Sums of squares for a spin-½ chain with XXZ, ZXX and ZZ terms

Each site n ∈ ℤ has a spin ½, with Pauli matrices Xₙ, Yₙ, Zₙ, and

H = Σₙ [XₙXₙ₊₁Zₙ₊₂ + ZₙXₙ₊₁Xₙ₊₂ + 0.25 ZₙZₙ₊₁].

Bound the ground-state energy per site, e, by writing H as a constant plus squares.

Bounds are rounded outwards (lower ones down, upper ones up), but values after ≈ are rounded to the nearest. Gaps come from the printed numbers.

Term by term, e ≥ −2.25. Anticommuting terms do better, with a term shared among its translates where that helps: (0.5X₁X₂Z₃ + 0.25Z₂Z₃ + 0.5X₃X₄Z₅)² = 0.5625 and ((1/3)Z₁X₂X₃ + (1/3)Z₂X₃X₄ + (1/3)Z₃X₄X₅)² = 1/3, so e ≥ −0.75 − √(1/3) ≥ −1.328.

A square A†A has a nonnegative mean, and a Pauli string's lies in [−1, 1]. Write ≃ for equality once summed over translates.
A = 5 + 3Z₁X₂X₃ + 3Z₂X₃X₄ + 3Z₃X₄X₅ has A†A = 52 + 30Z₁X₂X₃ + 30Z₂X₃X₄ + 30Z₃X₄X₅ ≃ 52 + 90Z₁X₂X₃.
B = 9 + 3Z₂Z₃ + 5X₁X₂Z₃ + 2X₂X₃Z₄ + 5X₃X₄Z₅ has B†B = 144 + 54Z₂Z₃ + 90X₁X₂Z₃ + 36X₂X₃Z₄ − 12Y₂Y₃Z₄ + 90X₃X₄Z₅ ≃ 144 + 54Z₁Z₂ + 216X₁X₂Z₃ − 12Y₁Y₂Z₃.
The summand of H is then ≃ (1/90) A†A + (1/216) B†B − 56/45 + (1/18) Y₁Y₂Z₃, so e ≥ −56/45 − 1/18 = −13/10 ≈ −1.3000.

A better choice:
C = 12 − iY₁X₂ − iX₂Y₃ + 2Z₂Z₃ + 7X₁X₂Z₃ + 6X₂X₃Z₄ + 7X₃X₄Z₅ has C†C = 284 + 48Z₂Z₃ + 12Z₃Z₄ − 14X₁X₃ + 2Y₁Y₃ + 14Z₁Z₃ + 168X₁X₂Z₃ + 4Y₁Y₂Z₃ + 144X₂X₃Z₄ − 24Y₂Y₃Z₄ + 168X₃X₄Z₅ + 14X₂Z₃X₄Z₅ ≃ 284 + 60Z₁Z₂ − 14X₁X₃ + 2Y₁Y₃ + 14Z₁Z₃ + 480X₁X₂Z₃ − 20Y₁Y₂Z₃ + 14X₁Z₂X₃Z₄.
D = 8 + iY₁X₂ − iY₂X₃ + Z₃Z₄ + 5Z₁X₂X₃ + 4Z₂X₃X₄ + 4Z₃X₄X₅ has D†D = 124 + 10Z₁Z₂ + 16Z₃Z₄ + 10X₁X₃ − 8X₂X₄ + 80Z₁X₂X₃ + 2Y₂Y₃Z₄ + 64Z₂X₃X₄ − 8Z₂Y₃Y₄ + 64Z₃X₄X₅ − 8Y₁Y₂X₃X₄ + 8Y₂Y₃X₄X₅ ≃ 124 + 26Z₁Z₂ + 2X₁X₃ + 2Y₁Y₂Z₃ + 208Z₁X₂X₃ − 8Z₁Y₂Y₃.
E = 2 + 2iX₁Y₂ + 2Z₁Z₂ − 3iX₂Y₃ + 2iY₂X₃ + Y₁Y₃ − 3Z₁Z₃ + 3X₂X₃Z₄ has E†E = 44 + 8Z₁Z₂ − 24Z₂Z₃ + 18Z₃Z₄ + 14X₁X₃ + 4Y₁Y₃ − 12Z₁Z₃ − 12Z₂Z₄ + 16Y₁Y₂Z₃ + 26Z₁X₂X₃ + 28Z₁Y₂Y₃ + 12X₂X₃Z₄ − 12X₁Z₂X₃Z₄ ≃ 44 + 2Z₁Z₂ + 14X₁X₃ + 4Y₁Y₃ − 24Z₁Z₃ + 12X₁X₂Z₃ + 16Y₁Y₂Z₃ + 26Z₁X₂X₃ + 28Z₁Y₂Y₃ − 12X₁Z₂X₃Z₄.
The summand of H is then ≃ 0.00205 C†C + 0.0046 D†D + 0.0013 E†E − 1.2098 + 0.0048 Z₁Z₂ + 0.0013 X₁X₃ − 0.0093 Y₁Y₃ + 0.0025 Z₁Z₃ + 0.0004 X₁X₂Z₃ + 0.011 Y₁Y₂Z₃ + 0.0094 Z₁X₂X₃ + 0.0004 Z₁Y₂Y₃ − 0.0131 X₁Z₂X₃Z₄, so e ≥ −1.262, after subtracting the sizes of the leftover strings.

Matrix-product states of bond dimension χ give e ≤ −0.939 (χ = 2), −1.029 (χ = 4), −1.045 (χ = 8), −1.051 (χ = 16) and −1.052 (χ = 32). From its unrounded means, the best has ⟨C†C⟩ = 38.7, ⟨D†D⟩ = 15.8 and ⟨E†E⟩ = 13. With their weights these contribute 0.079 + 0.073 + 0.017 = 0.169 to its excess of about 0.210 over −1.262, and the leftover strings the rest. The best product state found has −0.802, which puts the correlation energy at about 0.250. Gaps to −1.052 below are fractions of that.

A semidefinite program finds the best squares built from all strings, of limited length, in a window of sites, with leftover terms of H bounded by their size:

most factors | most sites spanned | window | strings | e ≥ | gap | time
1 | 1 | 4 | 13 | −2.25 | 479% | 0.02 s
1 | 1 | 12 | 37 | −2.25 | 479% | 0.02 s
2 | 2 | 4 | 40 | −1.503 | 180% | 0.02 s
2 | 2 | 10 | 112 | −1.484 | 173% | 0.06 s
2 | 3 | 6 | 100 | −1.298 | 98% | 0.04 s
3 | 3 | 4 | 112 | −1.466 | 166% | 0.03 s
3 | 3 | 6 | 208 | −1.188 | 54% | 0.1 s
2 | 3 | 10 | 184 | −1.285 | 93% | 0.1 s
3 | 3 | 8 | 304 | −1.172 | 48% | 0.6 s
3 | 3 | 12 | 496 | −1.166 | 46% | 6 s
3 | 4 | 6 | 397 | −1.181 | 52% | 0.9 s
4 | 4 | 6 | 640 | −1.181 | 52% | 3 s

So −1.166 ≤ e ≤ −1.052. The lower bound comes from the row (3, 3, 12), by a separate certificate that is not printed.

uncertified mean | best row's optimum | trial state
XₙXₙ₊₁Zₙ₊₂ | −0.554 | −0.492
ZₙXₙ₊₁Xₙ₊₂ | −0.554 | −0.492
ZₙZₙ₊₁ | −0.228 | −0.270
XₙXₙ₊₂ | −0.087 | −0.049
YₙYₙ₊₂ | 0.300 | 0.233
ZₙZₙ₊₂ | 0.013 | 0.026
YₙYₙ₊₁Zₙ₊₂ | −0.180 | −0.232
ZₙYₙ₊₁Yₙ₊₂ | −0.180 | −0.232
XₙZₙ₊₁Xₙ₊₂Zₙ₊₃ | 0.048 | 0.080